H at the focus of a paraboloid and in an electric field of 0.008, m = 1: a lower bound from the local energy, built term by term

An electron moves at distance r from a nucleus of charge 1 fixed at the origin. An electric field of 0.008 is parallel to z. A hard wall confines it to r − z ≤ 20. E is the lowest level with angular momentum 1 about the z axis. In atomic units
  H = −∇²/2 + V, with V = z/125 − 1/r.
A large variational calculation gives E ≈ −0.127692 (computed). The task is to prove a lower bound without a basis set.

The configurations are |z| ≤ r with r − z ≤ 20. The lowest state is unique and has no nodes beyond those that its symmetry forces, so it is χ times a function of r and z, where χ = x + iy. As ∇²χ = 0, ∇²(χf) = χΔf, where Δf = ∇²f + 2∇χ·∇f/χ. Then
  |∇r|² = 1, |∇z|² = 1, ∇r·∇z = z/r, Δr = 4/r, Δz = 0.

The local energy of φ = χ exp(−S) is
  W = Hφ/φ = V + ΔS/2 − |∇S|²/2.
For any state ψ of this form, integration by parts gives ⟨ψ|H − W|ψ⟩ = ∫|∇ψ − ψ∇φ/φ|²/2 ≥ 0, so E ≥ inf W (Barta's inequality). Here S must be finite inside the region. It may have cusps, but no kink across a surface, which would add a delta function to W. W is concave in the coefficients of S, so optimizing them is a convex problem with one constraint for each configuration, and only a few constraints are active. Adding a multiple of f to S changes W at the rate Δf/2 − ∇S·∇f. It can raise the best bound by at most its coefficient times the sum of these rates, weighted by the active constraints' Lagrange multipliers. Limits are for ε → 0⁺. Where W diverges, the constraint is that its leading coefficient is not negative, and the rates are those of that coefficient. The rates use the printed coefficients. Multipliers and optimized values are only computed. The multipliers add up to 1, apart from those where W diverges, and negligible ones are left out. “Proved” means that W ≥ the bound, with its denominators cleared, was verified rigorously for all configurations by Bernstein subdivision. Proved bounds are rounded down, and the gaps and their percentages come from the bounds and E as printed.

Start with S = αr + βz + γ ln(20 − r + z), for which
  W = (2α − 1)/r + z/125 − 2γ/(r(20 − r + z)) − γ/(20 − r + z)² + γz/(r(20 − r + z)²) − (α − γ/(20 − r + z))²/2 − (β + γ/(20 − r + z))²/2 − z(α − γ/(20 − r + z))(β + γ/(20 − r + z))/r.
With γ = −0.1, β = 0.09 and α = 0.502, E ≥ −0.155 is proved, which leaves a gap of 0.027 to the computed E.
At the optimum, the active constraints are:
  (1) r = 10, z = −6.6 (at 131° to +z): multiplier 0.67
  (2) r = 1.67, z = 1.67 (along +z): multiplier 0.33
Constraint (2) lies on r = ℓ, z = ℓ for some ℓ, where
  W = (20α − γ − 10)/(10ℓ) − (α + β)²/2 + ℓ/125.

Each new term comes from a scan of simple ones, with constants sized from the variational wave function. Every candidate in turn is added, with all the coefficients roughly optimized, and one is picked by how much of the gap it closes, with a penalty for a long Δf. The other candidates shown are sampled afterwards, favouring those that gain, but leaving out any that beat it or nearly tie. Pairs of the candidates shown are tried too, though some may be skipped. A pair is kept only if it looks clearly better than those tried that include the term picked and have no tiny coefficient. The search also tries dropping a term that it added earlier, or changing any constant in it. These tries are reported only when they are adopted.

Round 1. About 45 candidates are tried for a term δf, including these:
  f = ln(20 + r − z), Δf = 4/(r(20 + r − z)) − 2/(20 + r − z)² + 2z/(r(20 + r − z)²).
  f = 1/(10 + r + z), Δf = −40/(r(10 + r + z)³).
  f = ln(10 + r² − z²), Δf = 8/(10 + r² − z²) − 4r²/(10 + r² − z²)² + 4z²/(10 + r² − z²)².
  f = r² − z², Δf = 8.
With all the coefficients optimized again:
  f | rates at (1), (2) | weighted sum | best δ | bound
  ln(20 + r − z) | −0.017, 0.060 | 0.0084 | 4.3 | −0.1326
  1/(10 + r + z) | 0.00029, 0.0016 | 0.00072 | 2.5 | −0.1521
  ln(10 + r² − z²) | −0.056, 0.4 | 0.094 | 0.087 | −0.1497
  r² − z² | −2.0, 4 | −0.02 | no gain (meaning under about 1% of what is left to gain)
Keep ln(20 + r − z), so that S = αr + βz + γ ln(20 − r + z) + δ ln(20 + r − z).
With δ = 4, γ = −0.5, β = 0.27 and α = 0.3, E ≥ −0.1329 is proved, which leaves a gap of 0.0052.
At the optimum, the active constraints are:
  (1) r = 3.43, z = 0.09 (at 88° to +z): multiplier 0.77
  (2) r = 9.1, z = −5.5 (at 127° to +z): multiplier 0.23

Round 2. About 40 candidates are tried for a term ηf, including these:
  f = r², Δf = 10. It makes ε²W → −2η² at r = 1/ε, z = 1/ε, so η = 0.
  f = z²/(5 + r)², Δf = 2/(5 + r)² − 16z²/(r(5 + r)³) + 6z²/(5 + r)⁴.
  f = (r − z)²/(2 + r), Δf = 2(24 + 16r + 8z + 3r² + 3rz)(r − z)/(r(2 + r)³).
  f = z³/(20 + r)³, Δf = 6z/(20 + r)³ − 30z³/(r(20 + r)⁴) + 12z³/(20 + r)⁵.
  f = r²/(5 + r), Δf = 10/(5 + r) − 8r/(5 + r)² + 2r²/(5 + r)³.
  f = ln(10 + r + z), Δf = 4/(r(10 + r + z)) − 2/(10 + r + z)² − 2z/(r(10 + r + z)²).
With all the coefficients optimized again:
  f | rates at (1), (2) | weighted sum | best η | bound
  z²/(5 + r)² | 0.014, −0.0056 | 0.0095 | 0.17 | −0.1313
  (r − z)²/(2 + r) | 0.38, −0.81 | 0.11 | 0.012 | −0.1319
  z³/(20 + r)³ | 0.000021, 0.00024 | 0.000071 | 2.6 | −0.1325
  r²/(5 + r) | 0.094, −0.21 | 0.024 | 0.045 | −0.1318
  ln(10 + r + z) | −0.0058, −0.0026 | −0.0051 | −0.47 | −0.1305
Keep ln(10 + r + z), so that S = αr + βz + γ ln(20 − r + z) + δ ln(20 + r − z) + η ln(10 + r + z).
With η = −0.47, δ = 4.3, γ = −0.6, β = 0.324 and α = 0.317, E ≥ −0.1306 is proved, which leaves a gap of 0.0029.
At the optimum, the active constraints are:
  (1) r = 4.01, z = 0.65 (at 81° to +z): multiplier 0.64
  (2) r = 9.5, z = −4.9 (at 121° to +z): multiplier 0.25
  (3) r = 1.7, z = −1.7 (along −z): multiplier 0.11
Constraint (3) lies on r = ℓ, z = −ℓ for some ℓ, where
  W = (10α + η − 5)/(5ℓ) − ℓ/125 − γ/(ℓ(10 − ℓ)) − γ/(2(10 − ℓ)²) + 2δ/(ℓ(20 + 2ℓ)) − 2δ/(20 + 2ℓ)² − (α − β − γ/(10 − ℓ) + 2δ/(20 + 2ℓ))²/2.

Round 3. About 40 candidates are tried for a term ζf, including these:
  f = (r − z)⁴, Δf = 40(r − z)³/r.
  f = r²/(2 + r), Δf = 10/(2 + r) − 8r/(2 + r)² + 2r²/(2 + r)³.
  f = (r − z)³, Δf = 24r + 24z²/r − 48z.
  f = 1/(5 + r − z), Δf = −20/(r(5 + r − z)³).
  f = ln(50 + r² − z²), Δf = 8/(50 + r² − z²) − 4r²/(50 + r² − z²)² + 4z²/(50 + r² − z²)².
With all the coefficients optimized again:
  f | rates at (1), (2), (3) | weighted sum | best ζ | bound
  (r − z)⁴ | 130, −2000, 330 | −380 | −0.0000029 | −0.12970
  r²/(2 + r) | 0.00246, −0.265, 0.605 | 0.0019 | no gain
  (r − z)³ | 21, −170, 52 | −23 | −0.000078 | −0.12909
  1/(5 + r − z) | 0.00093, 0.0017, 0.0023 | 0.0013 | 0.77 | −0.12968
  ln(50 + r² − z²) | −0.0064, −0.037, 0.08 | −0.0045 | no gain
Keep (r − z)³, so that S = αr + βz + γ ln(20 − r + z) + δ ln(20 + r − z) + η ln(10 + r + z) + ζ(r − z)³.
With ζ = −0.00008, η = −0.47, δ = 3.2, γ = −1, β = 0.299 and α = 0.3395, E ≥ −0.12911 is proved, which leaves a gap of 0.0014.
At the optimum, the active constraints are:
  (1) r = 3.77, z = 0.89 (at 76° to +z): multiplier 0.53
  (2) r = 8, z = −3.2 (at 114° to +z): multiplier 0.32
  (3) r = 5.6, z = −5.6 (along −z): multiplier 0.08
  (4) r = 1.4, z = −1.4 (along −z): multiplier 0.07
  (5) r = 10, z = 2ε − 10 (at the wall, along −z): ε²W → −γ²/2 − γ/2, multiplier 0.0036

Round 4. Try other constants in the term ln(10 + r + z), written as ln(k + r + z):
  k = 2: −0.13014
  k = 5: −0.12954
  k = 30: −0.12858
  k = 50: −0.12843
Keep k = 50, so that S = αr + βz + γ ln(20 − r + z) + δ ln(20 + r − z) + η ln(50 + r + z) + ζ(r − z)³.
With ζ = −0.00008, η = −9.2, δ = 3.2, γ = −1, β = 0.4376 and α = 0.4765, E ≥ −0.12846 is proved, which leaves a gap of 0.00077.
At the optimum, the active constraints are:
  (1) r = 3.94, z = 1.06 (at 74° to +z): multiplier 0.45
  (2) r = 8.1, z = −3.1 (at 113° to +z): multiplier 0.44
  (3) r = 1.45, z = −1.45 (along −z): multiplier 0.11
  (4) r = 10, z = 2ε − 10 (at the wall, along −z): ε²W → −γ²/2 − γ/2, multiplier 0.0037

Round 5. About 35 candidates are tried for a term κf, including these:
  f = ln(50 + r² − z²).
  f = r² − z².
  f = 1/(10 + r + z).
  f = 1/(5 + r − z).
With all the coefficients optimized again:
  f | rates at (1), (2), (3), (4) | weighted sum | best κ | bound
  ln(50 + r² − z²) | −0.0022, −0.037, 0.08, 0 | −0.0085 | no gain
  r² − z² | 0.30, −2.8, 4, 0 | −0.66 | no gain
  1/(10 + r + z) | 0.0018, 0.00086, −0.014, 0 | −0.00035 | −0.60 | −0.12829
  1/(5 + r − z) | −0.00011, 0.0019, −0.00017, 0 | 0.00077 | 0.29 | −0.12825
Keep 1/(5 + r − z), so that S = αr + βz + γ ln(20 − r + z) + δ ln(20 + r − z) + η ln(50 + r + z) + ζ(r − z)³ + κ/(5 + r − z).
With κ = 0.3, ζ = −0.00006, η = −9.2, δ = 3.97, γ = −1, β = 0.4662 and α = 0.4475, E ≥ −0.12827 is proved, which leaves a gap of 0.00058.
At the optimum, the active constraints are:
  (1) r = 4.3, z = 0.7 (at 81° to +z): multiplier 0.58
  (2) r = 8.4, z = −3.4 (at 114° to +z): multiplier 0.3
  (3) r = 1.8, z = −1.8 (along −z): multiplier 0.09
  (4) r = 6, z = −6 (along −z): multiplier 0.03
  (5) r = ε, z = ε (at the origin, along +z): εW → 2α − γ/10 + δ/10 + η/25 − 2κ/25 − 1, multiplier 0.02
  (6) r = 10, z = 2ε − 10 (at the wall, along −z): ε²W → −γ²/2 − γ/2, multiplier 0.0034

Round 6. About 35 candidates are tried for a term νf, including these:
  f = z³/(2 + r)³, Δf = 6z/(2 + r)³ − 30z³/(r(2 + r)⁴) + 12z³/(2 + r)⁵.
  f = ln(2 + r), Δf = 4/(r(2 + r)) − 1/(2 + r)².
  f = ln(5 + r + z), Δf = 4/(r(5 + r + z)) − 2/(5 + r + z)² − 2z/(r(5 + r + z)²).
  f = 1/(2 + r − z), Δf = −8/(r(2 + r − z)³).
  f = z²/(2 + r)², Δf = 2/(2 + r)² − 16z²/(r(2 + r)³) + 6z²/(2 + r)⁴.
  f = ln(20 + z²), Δf = 2/(20 + z²) − 4z²/(20 + z²)².
  f = z²/r, Δf = 2/r − 6z²/r³.
With all the coefficients optimized again:
  f | rates at (1), (2), (3), (4), (5), (6) | weighted sum | best ν | bound
  z³/(2 + r)³ | 0.0073, −0.0059, 0.13, 0.080, 0, 0 | 0.017 | 0.0026 | −0.12823
  ln(2 + r) | −0.021, −0.027, 0.15, −0.019, 1, 0 | 0.013 | no gain
  ln(5 + r + z) | −0.032, −0.017, 0.22, 0.067, 0.4, 0 | 0.0062 | 0.033 | −0.12811
  1/(2 + r − z) | 0.0061, 0.0029, 0.015, 0.0041, −0.5, 0 | −0.0041 | −0.11 | −0.12810
  z²/(2 + r)² | 0.019, 0.0042, −0.20, −0.072, 0, 0 | −0.0079 | −0.0030 | −0.12823
  ln(20 + z²) | 0.036, −0.018, −0.035, −0.096, 0, 0 | 0.0095 | no gain
  z²/r | 0.18, 0.037, −1.5, −0.76, −2, 0 | −0.082 | −0.00027 | −0.12824
Keep 1/(2 + r − z), so that S = αr + βz + γ ln(20 − r + z) + δ ln(20 + r − z) + η ln(50 + r + z) + ζ(r − z)³ + κ/(5 + r − z) + ν/(2 + r − z).
With ν = −0.1, κ = 1.2, ζ = −0.000043, η = −9.3, δ = 5.02, γ = −1, β = 0.5041 and α = 0.4134, E ≥ −0.12812 is proved, which leaves a gap of 0.00043.
At the optimum, the active constraints are:
  (1) r = 4.8, z = 0.2 (at 88° to +z): multiplier 0.68
  (2) r = 8.8, z = −3.8 (at 116° to +z): multiplier 0.26
  (3) r = 0.54, z = −0.54 (along −z): multiplier 0.03
  (4) r = 2.3, z = −2.3 (along −z): multiplier 0.03
  (5) r = 10, z = 2ε − 10 (at the wall, along −z): ε²W → −γ²/2 − γ/2, multiplier 0.0031

Round 7. About 35 candidates are tried for a term τf, including these:
  f = 1/(1 + r + z), Δf = −4/(r(1 + r + z)³).
  f = (r − z)²/(20 + r), Δf = 2(2400 + 160r + 80z + 3r² + 3rz)(r − z)/(r(20 + r)³).
  f = z³/(2 + r)³.
  f = 1/(10 + r + z).
The rates are left out, because not all their weighted sums are reliable.
With all the coefficients optimized again:
  f | best τ | bound
  1/(1 + r + z) | −0.0030 | −0.12802
  (r − z)²/(20 + r) | no gain
  z³/(2 + r)³ | 0.0043 | −0.12809
  1/(10 + r + z) | −0.61 | −0.12796
Keep 1/(10 + r + z), so that S = αr + βz + γ ln(20 − r + z) + δ ln(20 + r − z) + η ln(50 + r + z) + ζ(r − z)³ + κ/(5 + r − z) + ν/(2 + r − z) + τ/(10 + r + z).
With τ = −0.6, ν = −0.1, κ = 1.2, ζ = −0.000043, η = −11, δ = 5.01, γ = −0.997, β = 0.53223 and α = 0.44227, E ≥ −0.12797 is proved, which leaves a gap of 0.00028.

In all, S = 0.44227r + 0.53223z − 0.997 ln(20 − r + z) + 5.01 ln(20 + r − z) − 11 ln(50 + r + z) − 0.000043(r − z)³ + 1.2/(5 + r − z) − 0.1/(2 + r − z) − 0.6/(10 + r + z)
gives E ≥ −0.12797. The gap is 1.0% of the first one. Optimized, all the terms give −0.12796, and leaving out one that was added earlier would give:
  without ln(20 + r − z): −0.12917
  without ln(50 + r + z): −0.12912
  without (r − z)³: −0.12825
  without 1/(5 + r − z): −0.12820
  without 1/(2 + r − z): −0.12810